Combining N-representability conditions on a budget: the valence electrons of AlSi⁺ at 2.58 Å

AlSi⁺, with its nuclei 2.58 Å apart along z. We keep 6 electrons in 8 delocalized ROHF/cc-pVTZ orbitals of the triplet, named by their main parts, and freeze the other 20. Filled in the mean field: 1 = s(Si) + s(Al), 2 = s(Si) − s(Al). Half filled: 3 = πx(Al–Si), 4 = πy(Al–Si). Empty: 5 = pz(Al) − pz(Si), 6 = πx*(Al–Si), 7 = πy*(Al–Si), 8 = pz(Al) + pz(Si).

H = Σ h_pq E_pq + ½ Σ (pq|rs)(E_pq E_rs − δ_qr E_ps), where E_pq = a_p†a_q + b_p†b_q, and a and b annihilate up and down electrons. Our bounds are for this finite model, defined by these rounded integrals, with h_pq = h_qp, (pq|rs) = (qp|rs) = (rs|pq) and all others zero. Repulsion integrals under 15 were replaced by their mean field. All energies are in millihartree.
h11 = −2246, h22 = −1844, h33 = −1846, h44 = −1846, h55 = −1733, h66 = −1511, h77 = −1511, h88 = −1599, h12 = −78, h15 = −125, h18 = 115, h25 = 155, h28 = 133, h36 = 101, h47 = 101, h58 = 152
(11|11) = 371, (11|22) = 271, (11|33) = 333, (11|44) = 333, (11|55) = 285, (11|66) = 239, (11|77) = 239, (11|88) = 308, (22|22) = 297, (22|33) = 242, (22|44) = 242, (22|55) = 269, (22|66) = 276, (22|77) = 276, (22|88) = 269, (33|33) = 335, (33|44) = 301, (33|55) = 254, (33|66) = 221, (33|77) = 208, (33|88) = 270, (44|44) = 335, (44|55) = 254, (44|66) = 208, (44|77) = 221, (44|88) = 270, (55|55) = 275, (55|66) = 238, (55|77) = 238, (55|88) = 271, (66|66) = 287, (66|77) = 257, (66|88) = 242, (77|77) = 287, (77|88) = 242, (88|88) = 287
(12|12) = 64, (13|13) = 62, (14|14) = 62, (15|15) = 51, (16|16) = 17, (17|17) = 17, (18|18) = 39, (23|23) = 19, (24|24) = 19, (25|25) = 64, (26|26) = 51, (27|27) = 51, (28|28) = 37, (34|34) = 17, (36|36) = 37, (47|47) = 37, (58|58) = 70, (67|67) = 15
(11|12) = 34, (11|15) = 38, (11|18) = −36, (11|25) = −49, (11|28) = −37, (11|36) = −33, (11|47) = −33, (11|58) = −51, (22|12) = −27, (22|25) = 15, (22|28) = −20, (22|58) = 18, (33|12) = 45, (33|15) = 21, (33|18) = −31, (33|25) = −48, (33|28) = −27, (33|36) = −44, (33|47) = −36, (33|58) = −52, (44|12) = 45, (44|15) = 21, (44|18) = −31, (44|25) = −48, (44|28) = −27, (44|36) = −36, (44|47) = −44, (44|58) = −52, (66|12) = −41, (66|15) = 16, (66|25) = 27, (66|28) = −27, (66|36) = 30, (66|47) = 23, (66|58) = 31, (77|12) = −41, (77|15) = 16, (77|25) = 27, (77|28) = −27, (77|36) = 23, (77|47) = 30, (77|58) = 31, (88|15) = 25, (88|18) = −18, (88|25) = −16, (88|28) = −24, (88|58) = −17
(12|15) = −23, (12|18) = −15, (12|25) = −44, (12|28) = 18, (12|36) = −44, (12|47) = −44, (12|58) = −56, (13|23) = 20, (13|26) = −31, (14|24) = 20, (14|27) = −31, (15|18) = −18, (15|28) = −34, (16|23) = −17, (16|26) = −15, (17|24) = −17, (17|27) = −15, (25|36) = 29, (25|47) = 29, (25|58) = 56, (36|47) = 29, (36|58) = 37, (47|58) = 37

What is the best lower bound on the energy E of the lowest triplet that we can find, if the conditions that we add to P, Q and G may cost 5000 in all? The variational 2-RDM (two-electron reduced density matrix) lower bound, or bootstrap, is a semidefinite program. Its unknowns are the one- and two-body moments (expectation values), and it minimizes ⟨H⟩ under conditions that the true state meets. The moments that it finds, the minimizer, need not be those of any state. They can be taken real, and averaged over spin rotations and the changes of orbitals' signs that leave H unchanged. For an open shell, averaging over rotations makes the program smaller but the bound weaker. We start with the sum rules ⟨N⟩ = 6, ⟨E_pq N⟩ = 6⟨E_pq⟩ and ⟨S²⟩ = 2, and with ⟨O†O⟩ ≥ 0 for every O that removes two electrons (the P condition), adds two (Q) or moves one (G).

For orbital 1, say, α1 = a1†a1, β1 = b1†b1, α1′ = 1 − α1, n1 = E11, q1 = n1 − 1, S1 is its spin, and z1, s1 and d1 project on zero, single and double occupation. A configuration lists the number of electrons in each orbital. The upper bound comes from a trial state, here an equal mixture of the two degenerate lowest triplet eigenvectors, at −7885.309. Its main configurations, with their weights rounded down, are 22101000 43.5%, 22011000 43.5%, 21102000 1.2%, 21012000 1.2%, 22100001 0.77%, 22010001 0.77%. Numbers are computed in floating point unless they are called proved. Proved bounds are rounded outwards. Unproved energies and gains can be off by 1 in their last digit, as we round them so that they add up. Working uses the printed numbers, an expectation value given without working uses the unrounded moments, and a 0 may be a small number rounded.

P, Q and G give −7918.850, which leaves a gap of 33.541. We show a few of the moments, rounded, in units of 10⁻³. We mostly pick ones that differ a lot from the trial state's, or that a test below depends on.
moment | meaning | trial state | minimizer
d8 | orbital 8 doubly occupied | 5 | 21
s5 | orbital 5 singly occupied | 940 | 624
z1 | orbital 1 empty | 9 | 42
S1·S3 | spin correlation of orbital 1 and πx(Al–Si) | 1 | 13
S2·S3 | spin correlation of orbital 2 and πx(Al–Si) | 5 | 20
S3·S4 | spin correlation of πx(Al–Si) and πy(Al–Si) | 0 | 99
E52² | a pair from orbital 2 to orbital 5 | −3 | −133
Against the trial state, the minimizer changes the terms of H that move no electrons by +45.83. Among the others, it saves most on moving a pair from orbital 2 to orbital 5 (−8.28), then two electrons from orbitals 1 and 2 to orbitals 5 and 8 (−6.10), then an electron from πx(Al–Si) to πx*(Al–Si) (−4.96).

Erdahl's T1 condition is ⟨O†O + OO†⟩ ≥ 0 for any sum O of products of three annihilators. The three-body terms cancel. T2 is like T1, but for products of a creator followed by two annihilators. The negative eigenvalues of the whole T1 matrix, over spin orbitals, add up to −536 in those units, with most weight on products of the orbitals 134 (8%), 128 (7%), 133 (5%) and 144 (5%). Those of T2 add up to −3432, led by 8†58 (3%), 5†18 (2%), 5†26 (2%) and 5†27 (2%).

To find the numbered tests, we scan thousands of simple inequalities at the minimizer, and pick a few that it breaks, favouring short ones with a large estimated gain.

(1) While πx(Al–Si) holds one electron, the other orbitals have spin ½ or 3/2, to make 1 in all. Then S3·S = ½(S² + S3² − (S − S3)²) is 1 or −½. So S3·S ≤ s3.
⟨S3·S⟩ = ⟨¾ s3 + S1·S3 + S2·S3 + S3·S4 + S3·S5 + S3·S6 + S3·S7 + S3·S8⟩ = ¾(599) + 13 + 20 + 99 + 73 + (−10) + 3 + 5 ≈ 652
⟨s3 − S3·S⟩ = 599 − 652 = −53, which is impossible. The trial state gives 3.4.

(2) The spin of πx(Al–Si) can couple to orbital 1 only while that holds one electron, and S1·S3 is −¾ in a singlet and ¼ in a triplet. So S1·S3 ≤ ¼ s1.
⟨¼ s1 − S1·S3⟩ = ¼(31) − 13 = −5.25, which is impossible. The trial state gives 6.9.

(3) This tests the amplitude for moving an electron from orbital 5 to orbital 8 with the T2 operators u = b8†a5a8, v = b8†a2a8 and w = b5†a5a8, writing (u,v) for ⟨u†v + vu†⟩.
(u,u) = ⟨α5α8β8′ + α5′α8′β8⟩ = ⟨β8 + α5α8 − α5β8 − α8β8⟩ = 33 + 6 − 16 − 21 = 2
(v,v) = ⟨α2α8β8′ + α2′α8′β8⟩ = ⟨α8 − α2′α8 + α2′β8 − α8β8⟩ = 33 − 24 + 22 − 21 = 10
(w,w) = ⟨α5β5′α8 + α5′β5α8′⟩ = ⟨β5 − α5β5 + α5α8 − β5α8⟩ = 431 − 120 + 6 − 16 = 301
(u,v) = ⟨a5†a2α8 − a5†a2β8⟩ = 5 − 5 = 0
(u,w) = ⟨b8†b5 − b8†b5α5 − b8†b5α8⟩ = −52 − (−10) − 1 = −43
(v,w) = ⟨−a5†b8†b5a2⟩ = 47
For O = 5u − 3v + w, (O,O) = 25(2) + 9(10) + 301 − 30(0) + 10(−43) − 6(47) = −271, which is impossible. The trial state gives 230.

(4) While πy(Al–Si) holds one electron, the other orbitals have spin ½ or 3/2, to make 1 in all. Then S4·S = ½(S² + S4² − (S − S4)²) is 1 or −½. So S4·S ≤ s4.
⟨S4·S⟩ = ⟨¾ s4 + S1·S4 + S2·S4 + S3·S4 + S4·S5 + S4·S6 + S4·S7 + S4·S8⟩ = ¾(599) + 13 + 20 + 99 + 73 + 3 + (−10) + 5 ≈ 652
⟨s4 − S4·S⟩ = 599 − 652 = −53, which is impossible. The trial state gives 3.4.

T2′ extends T2 by letting each of its two squares add its own single annihilators, on any of the same orbitals, to O. Braces limit O to some orbitals. Three sets in braces give the orbitals for each of O's three factors. Doublet or quartet limits O to that spin. We can ask that a few orbitals have a positive reduced density matrix, with only the electron numbers and spins that the other orbitals can complete. Its higher moments are new unknowns, shared with any other condition on those orbitals. Three-positivity is ⟨O†O⟩ ≥ 0 for every O with terms of degree one and three, with the three-body moments as new unknowns.
A condition's cost is its number of Lagrange multipliers: one for an equation or inequality, and r(r + 1)/2 for each spin block with r rows, which makes 6304 for P, Q and G. Its least eigenvalue is that of its matrix at the current minimizer, in the moments' units, with a row for each distinct product of operators. Its gain is the rise in the bound when we add it and solve again. A density matrix has a row for each allowed state. Higher moments are chosen to make the least eigenvalue as large as possible, even where kept conditions share them.
These are the candidates, each tried on its own. Some come from the tests. The others are of types drawn at random, with any orbitals picked from many choices for a large estimated gain, at this minimizer or at the one with another candidate added.
condition | cost | least eigenvalue | gain
(a) (4) alone | 1 | – | 0.321
(b) (2) for every choice of orbitals | 56 | – | 0.303
(c) T2′ on {1,2,3} | 606 | −27 | 1.220
(d) density matrix of {1,2,5,8} | 879 | −0.95 | 11.346
(e) quartet T2 on {6,7,8}†{1,4,5,6,7}{3,4,5,6,7} | 1035 | −6.0 | 0.415
(f) three-positivity on {1,2,3} | 1094 | −15 | 1.580
(g) doublet T1 on {1,2}{4,7,8}{3,4,5,6,7,8} | 1485 | −20 | 2.835
(h) T1 on {1,2,5,8}{1,2,3,4,5}{2,3,4,5,8} | 2556 | −20 | 2.731

Do the gains add? We try some pairs.
conditions | cost | sum of their gains | gain together
(a) and (d) | 880 | 11.667 | 11.367
(a) and (e) | 1036 | 0.736 | 0.746
(a) and (g) | 1486 | 3.156 | 2.961
(b) and (c) | 662 | 1.523 | 1.393
(b) and (f) | 1150 | 1.883 | 1.786
(b) and (h) | 2612 | 3.034 | 2.837
(c) and (g) | 2091 | 4.055 | 3.638
(c) and (h) | 3162 | 3.951 | 3.565
(d) and (f) | 1973 | 12.926 | 12.145
(d) and (h) | 3435 | 14.077 | 12.121
(e) and (h) | 3591 | 3.146 | 3.367
(f) and (h) | 3650 | 4.311 | 3.713
Of these pairs, (d) and (h) overlap most, by 1.956. (e) and (h) help each other most, by 0.221.

These are all the combinations that fit the budget and leave no room for another candidate.
conditions | cost | sum of their gains | gain together
(a), (b), (c), (d), (e) and (f) | 3671 | 15.185 | 12.724
(a), (b), (c), (d), (e) and (g) | 4062 | 16.440 | 14.508
(a), (b), (c), (d), (f) and (g) | 4121 | 17.605 | 14.350
(a), (b), (c), (d) and (h) | 4098 | 15.921 | 12.701
(a), (b), (c), (e), (f) and (g) | 4277 | 6.674 | 4.579
(a), (b), (c), (e) and (h) | 4254 | 4.990 | 4.471
(a), (b), (c), (f) and (h) | 4313 | 6.155 | 4.212
(a), (b), (c), (g) and (h) | 4704 | 7.410 | 5.938
(a), (b), (d), (e), (f) and (g) | 4550 | 16.800 | 14.628
(a), (b), (d), (e) and (h) | 4527 | 15.116 | 12.697
(a), (b), (d), (f) and (h) | 4586 | 16.281 | 12.894
(a), (b), (d), (g) and (h) | 4977 | 17.536 | 13.989
(a), (b), (e), (f) and (h) | 4742 | 5.350 | 4.657
We keep (a), (b), (d), (e), (f) and (g). Adding up the separate gains would have chosen (a), (b), (c), (d), (f) and (g), and lost 0.278.

The gap is now 18.913. What is still wrong with the minimizer?
moment | meaning | trial state | minimizer
q5 | excess electrons in orbital 5 | 21 | −314
s5 | orbital 5 singly occupied | 940 | 548
S3·S4 | spin correlation of πx(Al–Si) and πy(Al–Si) | 0 | 103
E52² | a pair from orbital 2 to orbital 5 | −3 | −175
E74E36 | electrons from πy(Al–Si) to πy*(Al–Si) and from πx*(Al–Si) to πx(Al–Si) | 0 | 33
Against the trial state, the minimizer changes the terms of H that move no electrons by +23.61. Among the others, it saves most on moving a pair from orbital 2 to orbital 5 (−11.01), then two electrons from πx(Al–Si) and πy(Al–Si) to πx*(Al–Si) and πy*(Al–Si) (−5.09), then two electrons from orbitals 1 and 2 to orbitals 5 and 8 (−4.74).

The negative eigenvalues of T1 add up to −169, led by 226 (13%), 227 (9%), 136 (9%) and 126 (8%). Those of T2 add up to −1097, led by 7†26 (3%), 6†56 (3%), 6†26 (3%) and 4†26 (3%).

(5) This tests the amplitude for moving a pair from πx*(Al–Si) to πy*(Al–Si) with the T2 operators u = a7†a3a6, v = b6†a3b7 and w = b6†b4a6.
(u,u) = ⟨α3α6α7′ + α3′α6′α7⟩ = ⟨α7 + α3α6 − α3α7 − α6α7⟩ = 29 + 1 − 10 − 7 = 13
(v,v) = ⟨α3β6′β7 + α3′β6β7′⟩ = ⟨β6 − α3β6 + α3β7 − β6β7⟩ = 31 − 6 + 8 − 7 = 26
(w,w) = ⟨β4α6β6′ + β4′α6′β6⟩ = ⟨β6 + β4α6 − β4β6 − α6β6⟩ = 31 + 10 − 14 − 20 = 7
(u,v) = ⟨a7†b7†b6a6⟩ = 17
(u,w) = ⟨a7†b4†b6a3⟩ = 2
(v,w) = ⟨−a3†b7†b4a6⟩ = −7
For O = 5u − 4v − 4w, (O,O) = 25(13) + 16(26) + 16(7) − 40(17) − 40(2) + 32(−7) = −131, which is impossible. The trial state gives 241.

(6) Let T = S3 + S6, the spin of πx(Al–Si) and πx*(Al–Si), and R = S − T. They must couple to spin 1, so T·S = ½(S² + T² − R²) is 0 if T² = 0, and otherwise has these ranges: T² = ¾, −½ to 1; T² = 2, −1 to 2. So 4 T² − 3 T·S ≥ 0.
⟨T²⟩ = ⟨¾ s3 + ¾ s6 + 2 S3·S6⟩ = ¾(653) + ¾(22) + 2(−8) ≈ 490
⟨T·R⟩ = ⟨S1·S3 + S2·S3 + S3·S4 + S3·S5 + S3·S7 + S3·S8 + S1·S6 + S2·S6 + S4·S6 + S5·S6 + S6·S7 + S6·S8⟩ = 8 + 9 + 103 + 74 + 4 + 4 + 5 + 0 + 5 + (−11) + 4 + 2 = 207
With T·S = T² + T·R, ⟨4 T² − 3 T·S⟩ = ⟨T² − 3 T·R⟩ = 490 − 3(207) = −131, which is impossible. The trial state gives 2.2.

Leaving out each addition in turn would lose 0.019, 0.090, 10.049, 0.278, 0.668 and 1.904. For comparison, P, Q and G would leave 24.943 with all of T1 at a cost of 15792, or 4.098 with all of T2′ at a cost of 164856.

For the member of the multiplet with Sz = S, which S₊ annihilates, instead of the average over rotations, P, Q and G alone would cost 18200 and leave an energy gap of 15.875.

For the conditions that we kept, the Lagrange multipliers write H as a constant plus terms with nonnegative expectation values (a sum-of-squares certificate, too long to print). Rounding them and the trial state, checking in exact arithmetic and rounding the result outwards proves −7904.222 ≤ E ≤ −7885.308.
Evaluating the certificate in the trial state shows where the remaining gap is, rounded so as to add up: 3.328 in P, 2.489 in Q, 7.543 in G, 0.009 in (4), 0.169 in (2) for every choice of orbitals, 2.768 in the density matrix of {1,2,5,8}, 0.399 in quartet T2 on {6,7,8}†{1,4,5,6,7}{3,4,5,6,7}, 0.561 in three-positivity on {1,2,3} and 1.647 in doublet T1 on {1,2}{4,7,8}{3,4,5,6,7,8}.